Lowest energy at 3/2 flux quanta per cell in an oblique lattice with plane group p2

A spinless charge in the infinite plane has H = (−i∇ − A)² + V, with

V = −0.1 C₁ + 0.1 C₂
C₁ = cos x
C₂ = cos(x − y)

The coordinates are the phases bᵢ·r of the cell's reciprocal basis, so ∇² = ∂x² + 0.5∂x∂y + 2∂y², with energies in units of ħ²b₁²/2m. Reciprocal vectors G = (h, j) have integer entries, and |G|² = h² + 0.5hj + 2j². Lengths are in units of 1/b₁. The field B = curl A is uniform, and B times the cell's area is 2π × 3/2. Bound the bottom E₀ of the spectrum.

Bounds are rounded outwards (lower ones down, upper ones up) unless marked ≈, and the factors exp(−X/2) and √(1 − exp(−X)) below are rounded up. Percentages come from the printed numbers.

The cell's area is 4π²/√1.9375, so B ≈ 0.3323015, and without V the Landau levels are (2n + 1)B. Term by term, V ≥ v = −(0.1×1 + 0.1×1) = −0.2. Hence E₀ ≥ B + v ≥ 0.1323. By the diamagnetic inequality, E₀ is also at least its value with no field, which plane waves put above −0.0070. To mix the two, let K = (−i∇ − A)² ≥ B and write H = 0.9K + (0.1K + V). The bracket is at least the bottom of −0.1∇² + V, which plane waves put above −0.0577. So E₀ ≥ 0.9B − 0.0577 ≥ 0.2413, better than either.

Let P project on the lowest Landau level. It turns a wave exp(iG·r) into exp(−X/2) times a unitary, with X = |G|²/2B. These are the waves of V and V²:

wave | G² | sum of coefficients' sizes ≤ | X | exp(−X/2) ≤
C₁ | 1 | 1 | 1.5047 | 0.472
C₂ | 2.5 | 1 | 3.76 | 0.153
C₃ = cos y | 2 | 1 | 3.01 | 0.223
C₄ = cos 2x | 4 | 1 | 6.02 | 0.050
C₅ = cos(2x − y) | 5 | 1 | 7.52 | 0.024
C₆ = cos(2x − 2y) | 10 | 1 | 15.0 | 0.001

So ‖PVP‖ ≤ 0.1×0.472 + 0.1×0.153 = 0.0625. Each wave leaks out of the level with amplitude √(1 − exp(−X)), so the squared coupling to higher levels is at most (0.1×0.882 + 0.1×0.989)² ≤ 0.0351. It's also at most ‖PV²P‖, and
V² = 0.01 − 0.01 C₃ + 0.005 C₄ − 0.01 C₅ + 0.005 C₆
makes that at most 0.01 + 0.01×0.223 + 0.005×0.05 + 0.01×0.024 + 0.005×0.001 ≤ 0.0128. The two blocks of H are at least B − 0.0625 ≥ 0.26980 and 3B + v ≥ 0.79690. The 2×2 matrix with that diagonal and squared coupling 0.0128 gives E₀ ≥ 0.2465, the best so far. From above, the level's Gaussian state damps each wave by exp(−X). Centred at (0, 1)π, where C₁ ≈ 1.00 and C₂ ≈ −1.00, it gives E₀ ≤ 0.3078.

The unitaries for (1, 0) and (0, 1) commute up to exp(±2πi × 2/3), so they reduce to 3×3 clock and shift matrices, times phases exp(iθ₁) and exp(iθ₂). Now let P keep N levels. At each θ, Ritz's method gives an upper bound. Any E < (2N + 1)B + v is a lower one if no eigenvalue falls below it on subtracting [PV²P − (PVP)²]/[(2N + 1)B + v − E] (Schur). The best state's energy is stationary in θ, so a grid of half-spacing δ misses it by at most ½Σ|V(G)|(|h| + |j|)²δ² ≈ 0.250δ², an allowance that the lower bounds include.

N | (2N + 1)B + v | E₀ ≥ | E₀ ≤ | width/(B − E₀) | allowance for θ | time
1 | 0.80 | 0.2687 | 0.2834 | 28% | 9.4×10⁻⁵ | 0.4 s
2 | 1.46 | 0.2767 | 0.2832 | 12% | 9.4×10⁻⁵ | 0.4 s
4 | 2.79 | 0.2789 | 0.2804 | 2.8% | 1.0×10⁻⁵ | 0.7 s
8 | 5.45 | 0.279268 | 0.279320 | 0.098% | 1.0×10⁻⁵ | 0.99 s
20 | 13.42 | 0.279271 | 0.279283 | 0.023% | 1.0×10⁻⁵ | 2.7 s

So 0.279271 ≤ E₀ ≤ 0.279283, and the lattice lowers the energy by between 0.053018 and 0.053031. The lowest level's upper bound alone finds 92% of the proved 0.053018. At other fields:

flux quanta | B | E₀ | B − E₀
0 | 0 | [−0.0070, −0.0069] | [0.0069, 0.0070]
1 | 0.22153 | [0.1787, 0.1789] | [0.0426, 0.0429]
3/2 | 0.3323015 | [0.279271, 0.279283] | [0.053018, 0.053031]
4 | 0.88614 | [0.7935, 0.7937] | [0.0924, 0.0927]